Cutting a 14-site piece of the square lattice into fragments: lower bounds in the Hubbard model

The sites, with one orbital each, lie on a square grid:

 1   2
 3   4   5
     6   7   8   9
    10  11  12  13
            14

The 18 nearest-neighbour bonds are 1–2, 3–4–5, 6–7–8–9, 10–11–12–13, 1–3, 2–4, 4–6, 5–7, 6–10, 7–11, 8–12, 9–13 and 12–14. The Hamiltonian is H = −t Σ hᵢⱼ + Σ εᵢnᵢ + U Σ nᵢ↑nᵢ↓, where hᵢⱼ = Σσ (c†ᵢσ cⱼσ + h.c.) hops along a bond. Here t = 1 and U = 2, so energies are in units of t. The site energy εᵢ is 2 on site 12, and 0 elsewhere.

We bound E₀, the lowest energy of this finite lattice model with 13 electrons, using interacting pieces of at most six sites.

Bounds are rounded outwards (lower ones down, upper ones up), unless marked “about”. Gaps and percentages come from the printed numbers.

From above, the best determinant found gives −10.917 and a matrix-product state of bond dimension 200 gives E₀ ≤ −11.608, with a hopping energy of −16.5. For a lower bound, put xᵢ = nᵢ − 1 and qᵢ = xᵢ²/2. Since Σxᵢ = −1, the on-site terms equal 2Σqᵢ + 2x₁₂ + 1, and any multiple μ(Σxᵢ + 1) can be subtracted. If H is cut into pieces, E₀ is at least the sum of their lowest eigenvalues, each taken over all electron numbers N and spins S (Anderson's bound).

Start with the bonds. Each term is shared equally among those of the 18 pieces that contain it. Here μ = −1.8, which leaves a constant of 2.8. Like pieces share a row.

piece | how many | N, S | energy ≥
−h₁₂ + q₁ + q₂ + 0.9(x₁ + x₂) | 3 | 2, 0 | −1.562
−h₂₄ + q₂ + 0.5q₄ + 0.9x₂ + 0.45x₄ | 4 | 2, 0 | −1.695
−h₄₆ + 0.5q₄ + (2/3)q₆ + 0.45x₄ + 0.6x₆ | 4 | 2, 0 | −1.734
−h₆,₁₀ + (2/3)q₆ + q₁₀ + 0.6x₆ + 0.9x₁₀ | 3 | 2, 0 | −1.641
−h₈,₁₂ + (2/3)q₈ + 0.5q₁₂ + 0.6x₈ + 0.95x₁₂ | 2 | 2, 0 | −1.753
−h₁₂,₁₃ + 0.5q₁₂ + q₁₃ + 0.95x₁₂ + 0.9x₁₃ | 1 | 2, 0 | −1.661
−h₁₂,₁₄ + 0.5q₁₂ + 2q₁₄ + 0.95x₁₂ + 1.8x₁₄ | 1 | 1, 1/2 | −1.752

So E₀ ≥ 2.8 − 3×1.562 − 4×1.695 − 4×1.734 − 3×1.641 − 2×1.753 − 1.661 − 1.752 = −27.444. The pieces' ground states disagree: ⟨q₁₂⟩ is 0.204 in {12, 13} but 0.238 in {12, 14} (the symmetry-averaged trial state has 0.297). Moving a little of a term to the piece where it contributes the higher energy raises the sum.

The next table tunes the shares, then adds a free-electron piece that spans the whole graph (its minimum is −Σ|one-electron levels|), and then lets overlapping pieces trade terms Sᵢ·Sⱼ, xᵢxⱼ and longer hops that cancel in the sum. Each entry has its own tuned μ. A piece that lies inside a larger one is dropped. A linking piece is a bond that those rings miss, with its neighbours if that makes at most six.

pieces | how many | sites in each | equal | tuned | free piece | trades | gap/hopping energy | seconds
bonds | 18 | 2 | −27.40 | −26.99 | −15.33 | −15.33 | 23% | 1.0
stars (a site and its neighbours) | 13 | 3–5 | −16.79 | −14.68 | −13.85 | −13.67 | 12% | 3.3
connected triples | 34 | 3 | −19.92 | −18.70 | −14.36 | −14.25 | 16% | 5.3
squares with linking pieces | 6 | 4–5 | −14.55 | −13.69 | −13.29 | −13.15 | 9.3% | 1.5
connected sets of four | 60 | 4 | −18.95 | −13.52 | −13.25 | −13.01 | 8.5% | 100
fused squares (joined in pairs where they share a bond) with linking pieces | 5 | 4–6 | −14.04 | −13.06 | −12.86 | −12.66 | 6.4% | 12

For the fused squares with linking pieces, the three steps remove 40%, 8% and 8% of the equal shares' gap. The connected sets of four end above the squares with linking pieces, although the latter have up to five sites. Without the free piece, the tuned bonds and connected triples do worse than simply dropping U, which gives about −16.54.

Here is a whole certificate on the fused squares with linking pieces, with the shares from the column “free piece” rounded. Here μ = −0.35, which leaves a constant of 1.35. A piece's slack is its mean in the trial state less its bound.

piece | copies | N, S | energy ≥ | slack
−0.95(h₁₂ + h₁₃) − 0.75(h₂₄ + h₃₄) + 2(q₁ + q₂ + q₃) + 0.2q₄ + 0.35(x₁ + x₂ + x₃) + 0.15x₄ | 1 | 4, 0 | −2.481 | 0.183
−0.65(h₄₅ + h₄₆ + h₆,₁₀) − 0.5h₅₇ − 0.55h₆₇ − 0.2h₇,₁₁ − 0.45h₁₀,₁₁ + 1.8q₄ + 2q₅ + 1.75q₆ + 0.65q₇ + 1.1q₁₀ + 0.5q₁₁ + 0.2(x₄ + x₇) + 0.35x₅ + 0.3x₆ + 0.25(x₁₀ + x₁₁) | 1 | 5, 1/2 | −2.463 | 0.352
−0.15h₆₇ − 0.3(h₆,₁₀ + h₇,₁₁) − 0.05(h₇₈ + h₈,₁₂) − 0.45h₁₀,₁₁ − 0.2h₁₁,₁₂ + 0.25q₆ + 0.35q₇ + 0.9q₁₀ + 1.2q₁₁ + 0.15q₁₂ + 0.05x₆ + 0.1(x₁₀ + x₁₁) + 0.15x₁₂ | 1 | 6, 0 | −1.056 | 0.133
−0.45h₇₈ − 0.15h₇,₁₁ − 0.85h₈₉ − 0.5(h₈,₁₂ + h₁₂,₁₃) − 0.9h₉,₁₃ − 0.1h₁₁,₁₂ + q₇ + 2(q₈ + q₉) + 0.15q₁₁ + 0.35q₁₂ + 1.9q₁₃ + 0.15x₇ + 0.35(x₈ + x₉ + x₁₃) + 0.2x₁₂ | 1 | 6, 0 | −2.370 | 0.234
−0.2h₈,₁₂ − 0.45h₁₁,₁₂ − 0.35h₁₂,₁₃ − 0.85h₁₂,₁₄ + 0.15q₁₁ + 1.5q₁₂ + 0.1q₁₃ + 2q₁₄ + 1.6x₁₂ + 0.3x₁₄ | 1 | 5, 3/2 | −1.787 | 0.127
−0.05(h₁₂ + h₁₃ + h₆,₁₀) − 0.25(h₂₄ + h₃₄ + h₈,₁₂ + h₁₁,₁₂) − 0.35(h₄₅ + h₄₆ + h₇,₁₁) − 0.5(h₅₇ + h₇₈) − 0.3h₆₇ − 0.15(h₈₉ + h₁₂,₁₃ + h₁₂,₁₄) − 0.1(h₉,₁₃ + h₁₀,₁₁) + 0.4x₁₂ + 0.05x₁₄ | 1 | free | −4.097 | 0.267

So E₀ ≥ 1.35 − 2.481 − 2.463 − 1.056 − 2.370 − 1.787 − 4.097 = −12.904. The slacks add up to 1.296, which is this certificate's gap, and 27% of that lies in the piece on {4, 5, 6, 7, 10, 11}. The best entry in the table of all the cuts gives −12.66 ≤ E₀ ≤ −11.608.